Free energy of a spin-1/2 Heisenberg cluster on a sawtooth ring of 4 triangles

Quantum spins a, b, c, d, e, f, g, h of size 1/2 have H = ΣJ S·S′ = a·b + a·h + b·c + c·d + d·e + e·f + f·g + g·h + 2 (a·c + a·g + c·e + e·g). With ħ and Boltzmann's constant 1, bound F = −T ln Z at T = 1.

Bounds are rounded outwards (lower ones down, upper ones up), and the gaps between them come from the printed numbers.

There are 2⁸ = 256 states. With X = S(S + 1) = 3/4, the means mₙ of Hⁿ over them are m₁ = 0, m₂ = ΣJ²XX′/3 = (8×(3/4)² + 4×4×(3/4)²)/3 = 9/2 and, with four triangles, abc, agh, cde and efg, m₃ = (2/3)ΣΠ(JX) − ΣJ³XX′/6 = (2/3)(4×27/32) − (45/2)/6 = −3/2. Exact integer traces give the next ones as 765/16, −585/16, 41205/64, −94269/128.

Adding angular momenta, b·(a + c) ≥ −1, 2 c·(a + e) ≥ −2, 2 g·(a + e) ≥ −2, h·(a + g) ≥ −1, d·(c + e) ≥ −1 and f·(e + g) ≥ −1, so H ≥ −8. Parallel spins give the ceiling 4.

Z/256 is the mean over the spectrum of φ(x) = exp(−x), whose derivatives alternate in sign. A Gauss, Radau or Lobatto rule replaces the spectrum by a few weighted nodes with the same first K moments. It fixes none, one or both of those two ends as nodes, and the others are the roots of an orthogonal polynomial. By Hermite's remainder it overestimates Z if it has a node at −8, and otherwise underestimates it.
K = 2: Radau gives (9/137) φ(−8) + (128/137) φ(9/16) ≈ 195.83 + 0.53, so F ≥ −10.826.
   Radau gives (32/41) φ(−9/8) + (9/41) φ(4) ≈ 2.4041 + 0.0040, so F ≤ −6.424.
K = 3: Lobatto gives (7/296) φ(−8) + 0.8079 φ(−3/5) + (31/184) φ(4) ≈ 70.50 + 1.47 + 0.003, so F ≥ −9.822.
   Gauss, from the roots of 6x² + 2x − 27, gives 0.4608 φ((−1 − √163)/6) + 0.5392 φ((−1 + √163)/6) ≈ 4.571 + 0.076, so F ≤ −7.081.
K = 4: Radau, from the roots of 2728x² − 1400x − 10977, gives 0.007431 φ(−8) + 0.5446 φ(−1.766) + 0.4480 φ(2.279) ≈ 22.15 + 3.18 + 0.05, so F ≥ −8.780.
   Radau, from the roots of 616x² + 1360x − 1473, gives 0.2887 φ(−3.004) + 0.6173 φ(0.7961) + 0.09397 φ(4) ≈ 5.822 + 0.278 + 0.002, so F ≤ −7.353.
K = 5: Lobatto, from the roots of 216568x² + 331760x − 605691, gives 0.0024165 φ(−8) + 0.35106 φ(−2.6054) + 0.5645 φ(1.073) + 0.08199 φ(4) ≈ 7.203 + 4.752 + 0.193 + 0.002, so F ≥ −8.043.
   Gauss, from the roots of 3464x³ + 1776x² − 36213x − 2796, gives 0.19409 φ(−3.4637) + 0.5694 φ(−0.07696) + 0.2365 φ(3.028) ≈ 6.198 + 0.615 + 0.011, so F ≤ −7.465.
K = 6: Radau, from the roots of x³ − 0.1573x² − 10.11x + 1.889, gives 0.0007263 φ(−8) + 0.23381 φ(−3.1936) + 0.5608 φ(0.1869) + 0.2047 φ(3.164) ≈ 2.165 + 5.699 + 0.465 + 0.009, so F ≥ −7.667.
   Radau, from the roots of x³ + 2.5400x² − 5.9782x − 5.6549, gives 0.1440 φ(−3.735) + 0.46079 φ(−0.77028) + 0.3383 φ(1.965) + 0.05695 φ(4) ≈ 6.032 + 0.995 + 0.047 + 0.001, so F ≤ −7.501.

Twenty traces took 0.03 s. Gaps are relative to −T ln 256 − F, which is 1.97 at the last row's midpoint, and K = 11 is skipped.
K | F ≥ | F ≤ | gap
6 | −7.667 | −7.501 | 8.4%
7 | −7.547 | −7.511 | 1.8%
8 | −7.5219 | −7.5142 | 0.39%
9 | −7.5159 | −7.5147 | 0.061%
10 | −7.51506 | −7.51483 | 0.012%
12 | −7.5148540 | −7.5148493 | 0.00024%
13 | −7.51485003 | −7.51484965 | 1.9×10⁻⁵%
For the lower bound at K = 6, the bond-by-bond floor −12 gives −8.254, and the floor −4.31 from a certified diagonalization gives −7.528.

The susceptibility has χT = tr M²e^(−H/T)/Z, with M = ΣSᶻ. The same rules bound that trace, on the spectrum weighted by M², and it is divided by the opposite bound on Z. The mean of M² over all states is ΣX/3 = 2, that of M²H is (2/9)ΣJXX′ = 2, and higher powers of H give 11, 169/8, 497/4, 8399/32. With K = 12:
T | F ≥ | F ≤ | χT ≥ | χT ≤
4 | −22.750 | −22.749 | 1.567 | 1.568
2 | −12.203 | −12.202 | 1.274 | 1.275
1 | −7.515 | −7.514 | 1.000 | 1.001
1/2 | −5.638 | −5.634 | 0.88 | 0.91
1/4 | −5.67 | −4.86 | 0.03 | no useful bound